Temple and Schur bounds for Cr₄ as a butterfly

All 4 sites are Cr³⁺ (s = 3/2). H = Σ J Sᵢ·Sⱼ over 5 bonds (model values, cm⁻¹):
J = 16 on 1–2
J = 12 on 1–4, 2–3, 2–4
J = 10 on 1–3
Bound E(S), the lowest energy of total spin S, and find the ground state's spin.

Bounds are rounded outwards (lower ones down, upper ones up), and the terms of Schur's sum are rounded up. Errors and differences come from the printed numbers.

With S(…) summing spins, H is H₀ = 16 S₁·S₂ + 12 S(1,2)·S(3,4) plus V = −2 S₁·S₃. If S(1,2) and S(3,4) have spins a and b, H₀ has Kambe's levels ε = 2 a(a+1) − 6 b(b+1) + 6 S(S+1) − 60. Also −2 S₁·S₃ ≥ −2×(3/2)×(3/2) = −4.5.

By Weyl, a sector's nth level is at least its nth ε − 4.5; ρ is this bound for n = 2. Its first Kambe state has ⟨H⟩ = η ≥ E, where each bond of V adds J × projection factors × the dot product of the groups it joins. V's squared elements w to other states follow from 6j symbols, and only nonzero ones are listed. Temple gives E ≥ η − Σw/(ρ − η) if η < ρ. The Schur complement gives E ≥ L if L < ρ and Σ w/(ε − 4.5 − L) ≤ η − L.

S = 1, 9 multiplets: (a, b) = (2, 3) at ε = −108, (3, 3) at −96, (1, 2) at −80, (2, 2) at −72, …
  η = −108 − 2×(1/2)×(1/2)×(−8) = −104, and ρ = −100.5.
  To (3, 3) at −96: w = 2²×1/4 = 1
  To (1, 2) at −80: w = 2²×63/50 = 5.04
  To (2, 2) at −72: w = 2²×7/40 = 0.7
  To (3, 2) at −60: w = 2²×1/400 = 0.01
  Temple: E ≥ −104 − 6.75/3.5 ≥ −105.929.
  Schur: L = −104.526 works, as 1/4.026 + 5.04/20.026 + 0.7/28.026 + 0.01/40.026 ≤ 0.2484 + 0.2517 + 0.025 + 0.0003 = 0.5254 ≤ 0.526.

S = 0, 4 multiplets: (a, b) = (3, 3) at ε = −108, (2, 2) at −84, (1, 1) at −68, (0, 0) at −60.
  η = −108 − 2×(1/2)×(1/2)×(−12) = −102, and ρ = −88.5.
  To (2, 2) at −84: w = 2²×63/80 = 3.15
  Temple: E ≥ −102 − 3.15/13.5 ≥ −102.234.
  Schur: L = −102.23 works, as 3.15/13.73 ≤ 0.2295 ≤ 0.23.

Diagonalization certifies −104.30370 ≤ E(1) ≤ −104.30369. Errors from that upper end, relative to η − E ≈ −104 + 104.30369 = 0.30369, with Schur and Ritz keeping the lowest Kambe states exactly:
  Weyl: ≥ −112.5 (2699%)
  Temple: ≥ −105.929 (535%)
  1 state: ≥ −104.526 (73%), ≤ −104 (100%)
  2 states: ≥ −104.360 (19%), ≤ −104.073 (76%)
  3 states: ≥ −104.3119 (2.7%), ≤ −104.268 (12%)
  6 states: ≥ −104.30378 (0.030%), ≤ −104.30300 (0.23%)
  8 states: ≥ −104.30370 (<0.01%), ≤ −104.30368 (<0.01%)
Second-order perturbation theory, −104 − 1/12 − 5.04/28 − 0.7/36 − 0.01/48 ≈ −104.283, is too high by 6.8% of η − E.

For other spins Weyl gives E(2) ≥ −96.5 from (1, 3), E(3) ≥ −64.5 from (0, 3), E(4) ≥ −12.5 from (1, 3), and no less for the rest. So S = 1 is lowest, by between −102.23 + 104.30369 = 2.07369 and −102 + 104.3037 = 2.3037 cm⁻¹.